A one-dimensional cluster A₂B₂ with contact forces

The real line holds two bosons A of mass 1 and two bosons B of mass 1. H = Σpᵢ²/2mᵢ + Σgᵢⱼδ(xᵢ − xⱼ) over six pairs (ħ = 1), where g(AA) = −2, g(AB) = −1 and g(BB) = −2. Is A₂B₂ stable, and where is the bottom E of its spectrum?

Decimal bounds, including those on the margin of stability, are rounded outwards (lower ones down, upper ones up). Percentages come from the printed bounds.

A pair of reduced mass μ has the cusp exp(−κ|x|), with κ = −μg: κ(AA) = 2 × 1/2 = 1, κ(AB) = 1 × 1/2 = 1/2 and κ(BB) = 2 × 1/2 = 1. So A₂ is bound at −½ × 1 × 2 = −1, AB is bound at −½ × 1/2 × 1 = −1/4 and B₂ is bound at −½ × 1 × 2 = −1.

Hall–Post: the internal kinetic energy is the sum of the pairs' relative ones with weights (mᵢ + mⱼ)/4, and each weight divides that pair's energy. That gives E ≥ −1/(1/2) − 4 × (1/4)/(1/2) − 1/(1/2) = −6.

Barta: E is at least the least Hψ/ψ of any positive ψ. The product ψ of the six cusps cancels every δ, and decays in each gap at the rate a = Σκ of the pairs spanning it. With vᵢ = −∂ᵢ ln ψ/mᵢ, the four orderings up to reflection have
ordering | a | v | Hψ/ψ = −Σ½mv² | probability
AABB | 2, 2, 2 | −2, 0, 0, 2 | −2 − 2 = −4 | 3/7
ABAB | 2, 3, 2 | −2, −1, 1, 2 | −2 − 1/2 − 1/2 − 2 = −5 | 2/7
ABBA | 2, 3, 2 | −2, −1, 1, 2 | −2 − 1/2 − 1/2 − 2 = −5 | 1/7
BAAB | 2, 3, 2 | −2, −1, 1, 2 | −2 − 1/2 − 1/2 − 2 = −5 | 1/7
The least value, in ABAB, ABBA and BAAB, proves E ≥ −5. The probabilities go as 1/Πa, halved for ABBA and BAAB with no separate mirror image, and averaging gives E ≤ −32/7 ≤ −4.5714.

The v need not be a gradient. Squaring ∂ᵢ + mᵢvᵢ proves E ≥ −max Σ½mv² whenever the separation speeds of two neighbours, before and after their exchange, add up to at least −2g: 4 for AA, 2 for AB and 4 for BB. The optimum rounds to this, with v reversed and negated in mirror images.
ordering | v | Σ½mv²
AABB | −2.14, −0.14, 0.14, 2.14 | 4.5992
ABAB | −1.96, −0.86, 0.86, 1.96 | 4.5812
ABBA | −1.9, −1, 1, 1.9 | 4.61
BAAB | −1.9, −1, 1, 1.9 | 4.61
In AABB, for instance, AA has 2 × 2 = 4, AB has 0.28 + 1.72 = 2 with ABAB and BB has 2 × 2 = 4. Hence E ≥ −4.61.

For an upper bound, let the rate in a gap depend freely on the two groups that it separates: a = 2 for A–AB₂, 2 for B–A₂B, 2.2 for A₂–B₂ and 2.9 for AB–AB.
ordering | probability, rounded to sum to 1 | v | Σ½mv² | contacts Σga
AABB | 0.3972 | −2, −0.2, 0.2, 2 | 4.040 | −4 − 2.2 − 4 = −10.2
ABAB | 0.3014 | −2, −0.9, 0.9, 2 | 4.810 | −2 − 2.9 − 2 = −6.9
ABBA | 0.1507 | −2, −0.9, 0.9, 2 | 4.810 | −2 − 5.8 − 2 = −9.8
BAAB | 0.1507 | −2, −0.9, 0.9, 2 | 4.810 | −2 − 5.8 − 2 = −9.8
The unrounded entries give E ≤ −4.5808, and sums of 3, 8 and 24 such functions, with identical particles told apart and then symmetrized, give −4.5851, −4.5889 and −4.5899 (0.97 s).

Against E ≤ −4.5899, relative gaps are 31% for Hall–Post, 8.9% for Barta and 0.16% for the unrounded v, whose bound is −4.5972 (10 ms). Uncertified, the optimum's multipliers (and the trial state) give probability 0.378 (0.393) to AABB, 0.305 (0.298) to ABAB and 0.158 (0.155) to ABBA, the trial state's three likeliest orderings, while ⟨δ⟩ is 1.27 (1.26) for AA, 1.03 (1.03) for AB and 1.27 (1.26) for BB.

The same bound on the fragments gives thresholds of −2 for A₂ + B₂, at least −1.8832 for A + AB₂, at least −1.8832 for B + A₂B and −1/2 for AB + AB. So A₂B₂ is stable, by at least 2.5899 and at most 2.5972, against A₂ + B₂.